Building the Kantorovich potential of six electrons on 8 sites of a triangular lattice

A finite lattice model has six electrons, at most two per site. Along two unit vectors at 60°, the sites are A (0,0), B (1,0), C (2,0), D (0,1), E (1,1), F (2,1), G (1,2), H (1,3):

  A B C
   D E F
      G
       H

The Coulomb pair energy 36/r is rounded to w = 36, 21, 18, 14, 12, 10 at squared distances r² = 1, 3, 4, 7, 9, 13. A pair on one site has w = 70. The mean occupations are ρ = A 0.2, B 0.4, C 0.9, D 0.4, E 0.9, F 1.9, G 0.9, H 0.4. A plan is a mixture of configurations (lists of occupied sites) with these means, and V is the least mean repulsion of any plan. No quantum state with these occupations has less.

The pair energies are
   A  B  C  D  E  F  G  H
A 70 36 18 36 21 14 14 10
B    70 36 36 36 21 18 12
C       70 21 36 36 21 14
D          70 36 18 21 14
E             70 36 36 18
F                70 36 21
G                   70 36
H                      70

Given any potential u on the sites, call a configuration's repulsion minus its sum of u its net energy. If c is the lowest of the 784 net energies, averaging gives V ≥ c + Σ u_i ρ_i. Start from the Hartree potential Σ_j w_ij ρ_j, rounded: u = A 121, B 175, C 215, D 160, E 236, F 257, G 216, H 142. The lowest is CDEFFG, with c = 493 − 215 − 160 − 236 − 257 − 257 − 216 = −848, so V ≥ −848 + 1303.6 = 455.6.

If every lowest configuration has at most k electrons in a set S, but ρ(S) > k, raising u on S by δ gains δ(ρ(S) − k), until a fuller configuration ties. Each step scans many sets for an S with a large gain. It lists the configurations that are lowest, then one that ties with them soonest and its present net energy.
1. S = H has ρ = 0.4 but gets none from CDEFFG. CDEFFH has 1 there, at 431 − 215 − 160 − 236 − 257 − 257 − 142 = −836, so δ = 12. Now u = (121, 175, 215, 160, 236, 257, 216, 154), c = −848, V ≥ 460.4.
2. S = ABDGH has ρ = 2.3 but gets 2 from CDEFFG, CDEFFH. BEFFGH has 3 there, at 454 − 175 − 236 − 257 − 257 − 216 − 154 = −841, so δ = 7. Now u = (128, 182, 215, 167, 236, 257, 223, 161), c = −862, V ≥ 462.5.
3. S = A has ρ = 0.2 but gets none from BEFFGH, CDEFFG, CDEFFH. ACEFFG has 1 there, at 460 − 128 − 215 − 236 − 257 − 257 − 223 = −856, so δ = 6. Now u = (134, 182, 215, 167, 236, 257, 223, 161), c = −862, V ≥ 463.7.
4. S = BCF has ρ = 3.2 but gets 3 from ACEFFG, BEFFGH, CDEFFG, CDEFFH. BCFFGH has 4 there, at 435 − 182 − 215 − 257 − 257 − 223 − 161 = −860, so δ = 2. Now u = (134, 184, 217, 167, 236, 259, 223, 161), c = −868, V ≥ 464.1.
5. S = BCE has ρ = 2.2 but gets 2 from ACEFFG, BCFFGH, BEFFGH, CDEFFG, CDEFFH. BCEFFG has 3 there, at 511 − 184 − 217 − 236 − 259 − 259 − 223 = −867, so δ = 1. Now u = (134, 185, 218, 167, 237, 259, 223, 161), c = −870, V ≥ 464.3.

The lowest configurations can now be mixed into ρ, and such a plan attains the bound:
probability | configuration | repulsion | sum of u
0.3 | CDEFFG | 493 | 1363
0.2 | ACEFFG | 460 | 1330
0.1 | BCEFFG | 511 | 1381
0.1 | BCEFGH | 413 | 1283
0.1 | BCFFGH | 435 | 1305
0.1 | BEFFGH | 454 | 1324
0.1 | CDEFFH | 431 | 1301
Hence V = 0.3·493 + 0.2·460 + 0.1·511 + 0.1·413 + 0.1·435 + 0.1·454 + 0.1·431 = 464.3, which is 187.21 below the mean field, ½Σ_ij w_ij ρ_i ρ_j = 651.51. Relative to that 187.21, the gap was 4.6% initially, 2.1% after step 1, 0.32% after step 3 and 0.11% after step 4.

A state with this density exceeds V by its mean net energy above c. The next configurations are BCEFFH (1 above), CDFFGH (2 above), CEFFGH (2 above), ACEFFH (3 above), BCDFFG (4 above) and ACEFGH (5 above), which ties with one other. So any state with this density, quantum or classical, whose repulsion is at most 464.4 has at least 90% of its probability on the seven lowest ones.